Moment bounds for a linear bridge between two e_g² ions

The cluster has five orbitals and six electrons, with model parameters in eV:
- ions A and B: orbitals z² and x²−y² at ε = −6.4, with z² raised by 1; U = 5, J = 0.8
- ligand L: orbital z at ε = 0; no interaction
Each atom has Σ εᵢnᵢ + U Σ nᵢ↑nᵢ↓, plus Kanamori's (U − 5J/2)nᵢnⱼ − 2J Sᵢ·Sⱼ + J(c†ᵢ↑c†ᵢ↓cⱼ↓cⱼ↑ + h.c.) for each pair of its orbitals. The hopping −t Σσ (c†ᵢσ cⱼσ + h.c.) has t = 0.6 for A(z²)–L(z) and B(z²)–L(z).

E(S) is this finite model's lowest energy with total spin S, measured from −18.4 eV, the rounded minimum without hopping. Do high-degree operators on single atoms or bilinears between atoms give the better lower bound?

Bounds are rounded outwards (lower ones down, upper ones up). Gaps and percentages come from the printed numbers, and those marked ≤ are rounded up.

Writing n(s) for n electrons with spin s, the interacting atoms have these lowest energies at and near their fillings:
- A and B: 1(1/2) at −6.4; 2(0) at −8.081; 2(1) at −9.2; 3(1/2) at −7.2

Without hopping, a lowest state has 2(1) on A, 2(0) on L and 2(1) on B, at −9.2 − 9.2. With it, numerical eigenvectors give E(0) ≤ −0.24204, E(1) ≤ −0.23594 and E(2) ≤ −0.22336. For certified lower bounds we minimize ⟨H⟩ over symmetric moments that make ⟨X†Y⟩ positive semidefinite for X and Y in one list for the whole cluster, in a state annihilated by Σnᵢ − 6, by the total Sᶻ − S and S⁺, and by operators that lead to an impossible sector. The list always has 1, c, c† and the bilinears within each atom.

One route adds the bilinears between atoms, which gives the D, Q and G conditions. The other makes each interacting atom's density matrix positive, and adds the spin-½ parts of its cubic operators c†cc and quintic ones c†c†ccc, with adjoints, in which just one orbital, a hopping one, appears an odd number of times. For example, with A's orbitals numbered in order, the commutator of c₁↑ with that atom's energy is −5.4c₁↑ + 5n₁↓c₁↑ + 2.6n₂↑c₁↑ + 3.4n₂↓c₁↑ − 0.8S⁻₂c₁↓ + 0.8c†₁↓c₂↓c₂↑. Spin dressing adds Sᶻc↑ + S⁻c↓, with an ion's spin and another atom's hopping electron.

constraints | moments for each S | seconds | E(0) ≥ | E(1) ≥ | E(2) ≥ | gap/|E(0)|
atomic density matrices | 29, 52, 52 | 0.2 | −0.623 | −0.528 | −0.22337 | 157%
those + cubic | 47, 88, 88 | 0.4 | −0.3136 | −0.2868 | −0.22337 | 30%
those + cubic + quintic | 81, 156, 156 | 0.5 | −0.3033 | −0.2832 | −0.22337 | 25%
DQG | 44, 91, 91 | 0.3 | −0.2448 | −0.23595 | −0.22337 | 1.1%
DQG + atomic density matrices | 47, 96, 96 | 0.5 | −0.2448 | −0.23595 | −0.22337 | 1.1%
both routes | 91, 184, 184 | 0.7 | −0.24267 | −0.23595 | −0.22337 | 0.26%
both + spin dressing | 111, 229, 229 | 0.9 | −0.24217 | −0.23595 | −0.22337 | 0.054%

For the singlet, which hopping takes down to −0.242 eV, the atomic route leaves 22 times the gap that DQG does. The trial states put the triplet 6.1 meV above the singlet, and the table proves at least 6.09 meV. These are some uncertified optimal moments for S = 0, each rounded on its own, where a hop is Σσ (c†c + h.c.).

mean of | first row | with cubic | DQG | last row | trial state, symmetrized
electrons in A(z²) | 1.000 | 1.019 | 1.041 | 1.040 | 1.040
electrons in A(x²−y²) | 1.119 | 1.047 | 1.000 | 1.000 | 1.000
electrons in L(z) | 1.762 | 1.869 | 1.919 | 1.921 | 1.921
spin squared on A | 1.852 | 1.908 | 1.946 | 1.949 | 1.949
hop A(z²)–L(z) | 0.915 | 0.529 | 0.414 | 0.406 | 0.406
spin product of A and B | −1.800 | −1.879 | −1.918 | −1.921 | −1.921

Scaling every hopping changes the comparison as follows, leaving out S = 2 (within 1 meV throughout).

S | factor | E(S) ≤ | with cubic | gap | DQG | gap
0 | 0.25 | −0.015010 | −0.0194 | 29% | −0.015024 | 0.093%
0 | 0.5 | −0.06015 | −0.0776 | 29% | −0.06036 | 0.35%
0 | 2 | −0.9705 | −1.257 | 30% | −0.9937 | 2.4%
0 | 4 | −3.5000 | −4.143 | 18% | −3.5630 | 1.8%
1 | 0.25 | −0.014982 | −0.0179 | 19% | −0.014983 | ≤0.01%
1 | 0.5 | −0.059719 | −0.0717 | 20% | −0.059720 | ≤0.01%
1 | 2 | −0.91617 | −1.159 | 27% | −0.91630 | 0.014%
1 | 4 | −3.5842 | −3.953 | 10% | −3.6068 | 0.63%